Three lower bounds compared for a quadratic-plus-quartic potential in two dimensions

(a) A particle in two dimensions has H = −∇² + V with V = r⁴ + 2r² (ħ²/2m = 1). E₀ is its lowest energy. Bound E₀ by a solvable potential, by a factorization and by Temple's inequality.
(b) As in (a), with V = 4r⁴ + 2r².

Bounds are rounded outwards (lower ones down, upper ones up). Gaps, percentages and ratios of misses come from the rounded numbers as printed.

(a) The ground state has no node, so work among radial states. Here ∇²ψ = ψ″ + ψ′/r, with weight r.

The harmonic potential V₀ = 25r²/9 has levels eₙ = (5/3)(4n + 2). Since
  V − V₀ + 1/6 = r⁴ − 7r²/9 + 1/6 = (r² − 7/18)² + 5/324 ≥ 0
min–max gives E₀ ≥ 10/3 − 1/6 = 19/6.

For real W(r), integrating ‖ψ′ + Wψ‖² by parts gives H = A†A + U, with A = d/dr + W and U = V + div W − W², where div W = W′ + W/r (it is enough to treat ψ that vanish near r = 0). As A†A ≥ 0, E₀ ≥ inf U, and a number lies under U if the difference can be written with no negative term. With W = kr² + br + a, U = (1 − k²)r⁴ − 2bkr³ + (−2ak − b² + 2)r² + (3k − 2ab)r + 2b − a² + a/r, and inf U is largest near a = 0.0534, b = 1.49 and k = 0.421. For W = 5r²/12 + 3r/2 + 1/20,
  div W = 5r/4 + 3 + 1/(20r) and W² = 25r⁴/144 + 5r³/4 + 55r²/24 + 3r/20 + 1/400
  U = 119r⁴/144 − 5r³/4 − 7r²/24 + 11r/10 + 1199/400 + 1/(20r)
  r(U − 9247/2700) = 119r⁵/144 − 5r⁴/4 − 7r³/24 + 11r²/10 − 923r/2160 + 1/20 = (r − 1)²[(r − 1/4)²(119r/144 + 4/5) + 37r²/4320 + 727r/34560] + r⁴/135 ≥ 0
so E₀ ≥ 9247/2700 > 3.424.

Let E₁ be the next level in this sector. The harmonic potential V₀ = 4r² has levels eₙ = 2(4n + 2). Since
  V − V₀ + 1 = r⁴ − 2r² + 1 = (r² − 1)² ≥ 0
min–max gives E₁ ≥ 12 − 1 = 11. If E₁ ≥ ρ, then (H − E₀)(H − ρ) ≥ 0, so a state of mean energy η < ρ and variance σ² gives Temple's bounds η − σ²/(ρ − η) ≤ E₀ ≤ η.

For ψ = φ = e^(−r²), (H − 4)ψ = (r⁴ − 2r²)φ. Averaging over the normalized φ², ⟨rⁿ⁺²⟩/⟨rⁿ⟩ = (n + 2)/4, so ⟨r²⟩ = 1/2, ⟨r⁴⟩ = 1/2, ⟨r⁶⟩ = 3/4 and ⟨r⁸⟩ = 3/2. Then
  (ψ, (H − 4)ψ) = ⟨r⁴ − 2r²⟩ = 1/2 − 1 = −1/2
  ‖(H − 4)ψ‖² = ⟨r⁸ − 4r⁶ + 4r⁴⟩ = 3/2 − 3 + 2 = 1/2
so η = 4 − 1/2 = 7/2 and σ² = 1/2 − (1/2)² = 1/4. Thus E₀ ≥ 7/2 − (1/4)/(11 − 7/2) = 52/15 > 3.466.

So 3.466 ≤ E₀ ≤ 3.500, a gap of 0.97% of the zero-point energy. Numerically (uncertified) E₀ ≈ 3.4873. On the same scale the lower bounds 3.166, 3.424 and 3.466 miss it by 9.2%, 1.8% and 0.61%, and the upper by 0.36%. Here Temple's inequality comes 0.0633/0.0213 ≈ 3.0 times closer than the factorization.

(b) The harmonic potential V₀ = 25r²/4 has levels eₙ = (5/2)(4n + 2). Since
  V − V₀ + 7/6 = 4r⁴ − 17r²/4 + 7/6 = 4(r² − 17/32)² + 29/768 ≥ 0
min–max gives E₀ ≥ 5 − 7/6 = 23/6.

With W = kr² + br + a, U = (4 − k²)r⁴ − 2bkr³ + (−2ak − b² + 2)r² + (3k − 2ab)r + 2b − a² + a/r, and inf U is largest near a = 0.0949, b = 1.73 and k = 1.04. For W = 17r²/16 + 27r/16 + 7/64,
  div W = 51r/16 + 27/8 + 7/(64r) and W² = 289r⁴/256 + 459r³/128 + 1577r²/512 + 189r/512 + 49/4096
  U = 735r⁴/256 − 459r³/128 − 553r²/512 + 1443r/512 + 13775/4096 + 7/(64r)
  r(U − 35/8) = 735r⁵/256 − 459r⁴/128 − 553r³/512 + 1443r²/512 − 4145r/4096 + 7/64 = (r − 5/6)²[(r − 1/4)²(735r/256 + 63/25) + 1469r²/12800 + 681r/512000] + 129r³/32000 + 1691r²/57600 ≥ 0
so E₀ ≥ 35/8 = 4.375.

The harmonic potential V₀ = 9r² has levels eₙ = 3(4n + 2). Since
  V − V₀ + 25/8 = 4r⁴ − 7r² + 25/8 = 4(r² − 7/8)² + 1/16 ≥ 0
min–max gives E₁ ≥ 18 − 25/8 = 119/8.

For ψ = (1 + r²)φ with φ = e^(−2r²), (H − 4)ψ = (4r⁶ − 10r⁴ + 6r²)φ. Averaging over the normalized φ², ⟨rⁿ⁺²⟩/⟨rⁿ⟩ = (n + 2)/8, so ⟨r²⟩ = 1/4, ⟨r⁴⟩ = 1/8, ⟨r⁶⟩ = 3/32, ⟨r⁸⟩ = 3/32, ⟨r¹⁰⟩ = 15/128 and ⟨r¹²⟩ = 45/256. Then
  ‖ψ‖² = ⟨r⁴ + 2r² + 1⟩ = 1/8 + 1/2 + 1 = 13/8
  (ψ, (H − 4)ψ) = ⟨4r⁸ − 6r⁶ − 4r⁴ + 6r²⟩ = 3/8 − 9/16 − 1/2 + 3/2 = 13/16
  ‖(H − 4)ψ‖² = ⟨16r¹² − 80r¹⁰ + 148r⁸ − 120r⁶ + 36r⁴⟩ = 45/16 − 75/8 + 111/8 − 45/4 + 9/2 = 9/16
so η = 4 + (13/16)/(13/8) = 9/2 and σ² = (9/16)/(13/8) − (1/2)² = 5/52. Thus E₀ ≥ 9/2 − (5/52)/(119/8 − 9/2) = 9691/2158 > 4.4907.

So 4.4907 ≤ E₀ ≤ 4.5000, a gap of 0.21% of the zero-point energy. Numerically (uncertified) E₀ ≈ 4.49777. On the same scale the lower bounds 3.8333, 4.3750 and 4.4907 miss it by 15%, 2.7% and 0.16%, and the upper by 0.050%. Here Temple's inequality comes 0.12277/0.00707 ≈ 17 times closer than the factorization.